A waveguide of width 5 with four bulges

x | 0 | 6 | 7 | 9 | 13 | 17 | 21 | 27 | 31 | 33 | 35 | 38
ceiling | 5 | 7 | 6 | 5 | 8 | 7 | 8 | 12 | 10 | 12 | 11 | 8
floor | 0 | 1 | 2 | 2 | 2 | 2 | 1 | 2 | 3 | 4 | 2 | 3

Two hard walls run straight between these heights, and level beyond them. Bound the eigenvalues λₙ of −∇² below the continuum.

Bounds are rounded outwards (lower ones down, upper ones up), and all levels with the potential V are rounded down. Gaps and percentages come from the printed numbers.

The continuum's edge is π²/25 = 0.3947842. A cross-section of width w costs at least V = π²/w², so the lowest level of −f″ + Vf is a lower bound. Trial states f(x) times the local transverse ground state instead see W = V + (π²(a² + ab + b²)/3 + (a − b)²/4)/w², where a and b are the floor's and ceiling's slopes. So every level of −f″ + Wf is an upper bound (Born–Huang).

x | w | a, b | Ww²
0 to 6 | 5 to 6 | 1/6, 1/3 | 115π²/108 + 1/144 = 10.52
6 to 7 | 6 to 4 | 1, −1 | 4π²/3 + 1 = 14.16
7 to 9 | 4 to 3 | 0, −1/2 | 13π²/12 + 1/16 = 10.75
9 to 13 | 3 to 6 | 0, 3/4 | 19π²/16 + 9/64 = 11.86
13 to 17 | 6 to 5 | 0, −1/4 | 49π²/48 + 1/64 = 10.09
17 to 21 | 5 to 7 | −1/4, 1/4 | 49π²/48 + 1/16 = 10.14
21 to 27 | 7 to 10 | 1/6, 2/3 | 43π²/36 + 1/16 = 11.85
27 to 31 | 10 to 7 | 1/4, −1/2 | 17π²/16 + 9/64 = 10.63
31 to 33 | 7 to 8 | 1/2, 1 | 19π²/12 + 1/16 = 15.69
33 to 35 | 8 to 9 | −1, −1/2 | 19π²/12 + 1/16 = 15.69
35 to 38 | 9 to 5 | 1/3, −1 | 34π²/27 + 4/9 = 12.87

At the energy edge − κ², the solution that decays on the left starts with f′/f = κ. By Sturm, a level lies lower exactly if f has a node or ends with f′/f < −κ. In unit steps, integrate with each step's least V at κ = 0.5, and with its largest W at κ = 0.43. The integration carries unrounded values.

to x | w there | least V | f′/f | largest W | f′/f
1 | 31/6 | 0.370 | 0.484 | 0.421 | 0.447
2 | 16/3 | 0.347 | 0.463 | 0.394 | 0.437
3 | 11/2 | 0.326 | 0.442 | 0.370 | 0.416
4 | 17/3 | 0.307 | 0.420 | 0.348 | 0.392
5 | 35/6 | 0.290 | 0.399 | 0.327 | 0.367
6 | 6 | 0.274 | 0.378 | 0.309 | 0.341
7 | 4 | 0.274 | 0.369 | 0.885 | 0.700
8 | 7/2 | 0.617 | 0.590 | 0.878 | 0.793
9 | 3 | 0.806 | 0.764 | 1.195 | 0.963
10 | 15/4 | 0.702 | 0.750 | 1.318 | 1.041
11 | 9/2 | 0.487 | 0.632 | 0.843 | 0.840
12 | 21/4 | 0.358 | 0.523 | 0.586 | 0.672
13 | 6 | 0.274 | 0.431 | 0.430 | 0.540
14 | 23/4 | 0.274 | 0.393 | 0.305 | 0.415
15 | 11/2 | 0.299 | 0.392 | 0.334 | 0.382
16 | 21/4 | 0.326 | 0.411 | 0.366 | 0.389
17 | 5 | 0.358 | 0.441 | 0.404 | 0.418
18 | 11/2 | 0.326 | 0.432 | 0.406 | 0.432
19 | 6 | 0.274 | 0.393 | 0.335 | 0.390
20 | 13/2 | 0.234 | 0.347 | 0.282 | 0.333
21 | 7 | 0.201 | 0.300 | 0.240 | 0.273
22 | 15/2 | 0.175 | 0.255 | 0.242 | 0.240
23 | 8 | 0.154 | 0.211 | 0.211 | 0.194
24 | 17/2 | 0.137 | 0.167 | 0.185 | 0.142
25 | 9 | 0.122 | 0.123 | 0.164 | 0.083
26 | 19/2 | 0.109 | 0.078 | 0.146 | 0.017
27 | 10 | 0.099 | 0.029 | 0.131 | −0.063
28 | 37/4 | 0.099 | −0.018 | 0.124 | −0.162
29 | 17/2 | 0.115 | −0.048 | 0.147 | −0.270
30 | 31/4 | 0.137 | −0.059 | 0.177 | −0.418
31 | 7 | 0.164 | −0.042 | 0.217 | −0.706
32 | 15/2 | 0.175 | −0.012 | 0.320 | −1.877
33 | 8 | 0.154 | −0.003 | 0.279 | node
34 | 17/2 | 0.137 | −0.011 | 0.245 | –
35 | 9 | 0.122 | −0.035 | 0.217 | –
36 | 23/3 | 0.122 | −0.060 | 0.219 | –
37 | 19/3 | 0.168 | −0.040 | 0.321 | –
38 | 5 | 0.246 | 0.061 | 0.515 | –

The first ends above −0.5 with no node, so no level is below 0.1447. The second has a node, so λ₁ ≤ 0.2099. These and finer steps give these levels, where with V only the first is a bound:

step | levels with V | with W
1 | 0.1513, 0.2209, 0.3035, 0.3726, 0.3802 | 0.2004, 0.3076, 0.3732
1/4 | 0.1586, 0.2310, 0.3160, 0.3839, 0.39265 | 0.1911, 0.2919, 0.3545
1/32 | 0.1609, 0.2342, 0.3199, 0.38668 | 0.1885, 0.2875, 0.3495

Cutting off a lead 1.5 widths down with a Robin wall of coefficient κ leaves a tail that costs at least its threshold minus κ². So λₙ is at least the smaller of that and the cut region's n-th level, which finite elements bound by Lehmann–Goerisch. The same functions, with tails that decay at the rate κ, give upper bounds. Binding is the edge minus the upper bound.

n | κ | lower | upper | binding/edge | gap/binding
1 | 0.4662 | 0.177346 | 0.177347 | 55.1% | 0.00046%
2 | 0.364 | 0.262215 | 0.262217 | 33.6% | 0.0015%
3 | 0.2483 | 0.333075 | 0.333077 | 15.6% | 0.0032%

Neumann cuts at x = −2.5 and 40.5 leave level 4 at or above 0.3955, so exactly three levels lie below the edge. Of the binding energies of the first three, in steps of 1/32, V gives 108%, 121% and 121%, and W gives 95%, 81% and 73%. The stepped V also has one spurious level.